Casimir bounds for Cr₄Ni₂ as a singly bridged pair of triangles

Sites 1, 2, 5, 6 are Cr³⁺ (s = 3/2); sites 3, 4 are Ni²⁺ (s = 1). H = Σ J Sᵢ·Sⱼ over 7 bonds (model values, cm⁻¹):
J = 8 on 1–2, 1–3, 2–3, 4–5, 4–6, 5–6
J = −4 on 3–4
Bound E₀, the lowest of its 2304 energies, by splitting H into solvable pieces.

Bounds are rounded outwards (lower ones down, upper ones up). Gaps, the slack and its shares come from the printed numbers.

If H is a sum of pieces, E₀ is at least the sum of their lowest eigenvalues. S(A) sums the spins on the sites A, so S(A)² = Σ s(s+1) + 2Σ Sᵢ·Sⱼ. Two such spins of sizes a and b, coupled to c (written a ⊗ b → c), have S(A)·S(B) = [c(c+1) − a(a+1) − b(b+1)]/2. Images are under the 8 symmetries generated by (5 6), (1 2) and (1 5)(2 6)(3 4).

Minimizing each bond, E₀ ≥ −2×8×(3/2)×(3/2 + 1) − 4×8×1×(3/2 + 1) − 4×1×1 = −144. That would need S₁·S(2,3) = −3.75 − 2.5 = −6.25, below its minimum −5.25.

A star is a site with some of its neighbours. A linear program shares the couplings among stars:
  4 S₁·S(2,3) ≥ −4×(3/2)×(5/2 + 1) = −21; likewise S₂·S(1,3), S₅·S(4,6) and S₆·S(4,5)
  4 S₃·S(1,2) ≥ −4×1×(3 + 1) = −16; likewise S₄·S(5,6)
  −4 S₃·S₄ ≥ −4×1×1 = −4
Pairs in several pieces get their full J: 2×4 = 8 on 1–2, 1–3 (and pairs equivalent by symmetry). So E₀ ≥ −4×21 − 2×16 − 4 = −120. No weights do better: ⟨Sᵢ·Sⱼ⟩ = −3.25 on 1–2, 5–6; −2 on 1–3, 2–3, 4–5, 4–6; 1 on 3–4 obeys all such inequalities at this energy. But it makes S(1,2,3)² = 9.5 + 2×(−3.25 − 2×2) = −5, below its minimum 0.

Adding triangles:
  4 S(1,2,3)² ≥ 0; likewise S(4,5,6)²
  −4 S₃·S₄ ≥ −4×1×1 = −4
Subtract the squares' s(s+1) terms, 16×3.75 + 8×2 = 76. So E₀ ≥ −4 − 76 = −80.

Any state's mean energy bounds E₀ from above. A collinear state with 2, 5 down frustrates 1–3, 4–6 and gives −2×18 − 2×12 − 4 + 2×12 = −40. In a coupled state Sᵢ acts as gᵢS(A) (projection theorem), with g = 1 at first. Joining A to B adds the energy K times the product S(A)·S(B), where K = Σ J gᵢgⱼ over the bonds between them:
  S₄ with S₅, 1 ⊗ 3/2 → 3/2: product (3.75 − 2 − 3.75)/2 = −1, K = 8, energy −8; g scales by (2 − 1)/3.75 = 4/15 and 11/15.
  S(4,5) with S₆, 3/2 ⊗ 3/2 → 0: product (0 − 3.75 − 3.75)/2 = −3.75, K = 8×(4/15) + 8×(11/15) = 8, energy −30.
  S₂ with S₃, 3/2 ⊗ 1 → 3/2: product (3.75 − 3.75 − 2)/2 = −1, K = 8, energy −8; g scales by (3.75 − 1)/3.75 = 11/15 and 4/15.
  S₁ with S(2,3), 3/2 ⊗ 3/2 → 0: product (0 − 3.75 − 3.75)/2 = −3.75, K = 8×(11/15) + 8×(4/15) = 8, energy −30.
So E₀ ≤ −2×8 − 2×30 = −76, with S = 0.

method | certified E₀ | relative gap to −77.122
7 bonds | ≥ −144.000 | 87%
+ 12 stars | ≥ −120.000 | 56%
+ 2 triangles | ≥ −80.000 | 3.7%
+ mixtures of S(A)², S(B)², S(A)·S(B) (<0.1 s) | ≥ −80.000 | 3.7%
SDP, ⟨O†O⟩ ≥ 0 for O linear in the spins (5 moments, <0.1 s) | ≥ −84.001 | 8.9%
SDP, O quadratic (33 moments, <0.1 s) | ≥ −77.273 | 0.20%
collinear | ≤ −40.000 | 48%
coupled | ≤ −76.000 | 1.5%
diagonalization (blocks ≤ 81, <0.1 s) | −77.123 to −77.122 | 0

Uncertified ⟨Sᵢ·Sⱼ⟩, averaged over images, in the ground state (coupled state in brackets): −2.75 (−2.75) on 1–2, −0.97 (−1.00) on 1–3, 0.51 (0.00) on 3–4. The last split's slack, −77.122 + 80 = 2.878, divides among its pieces by how far their means in that state (from unrounded correlations) exceed their minima:
piece | mean | minimum | share with images
−4 S₃·S₄ | −2.02 | −4 | 69%
4 S(1,2,3)² | 0.45 | 0 | 31%

Diagonalization finds S = 0 for the ground state. It puts other total spins, led by 1, above −70.967, so at least 6.155 cm⁻¹ higher.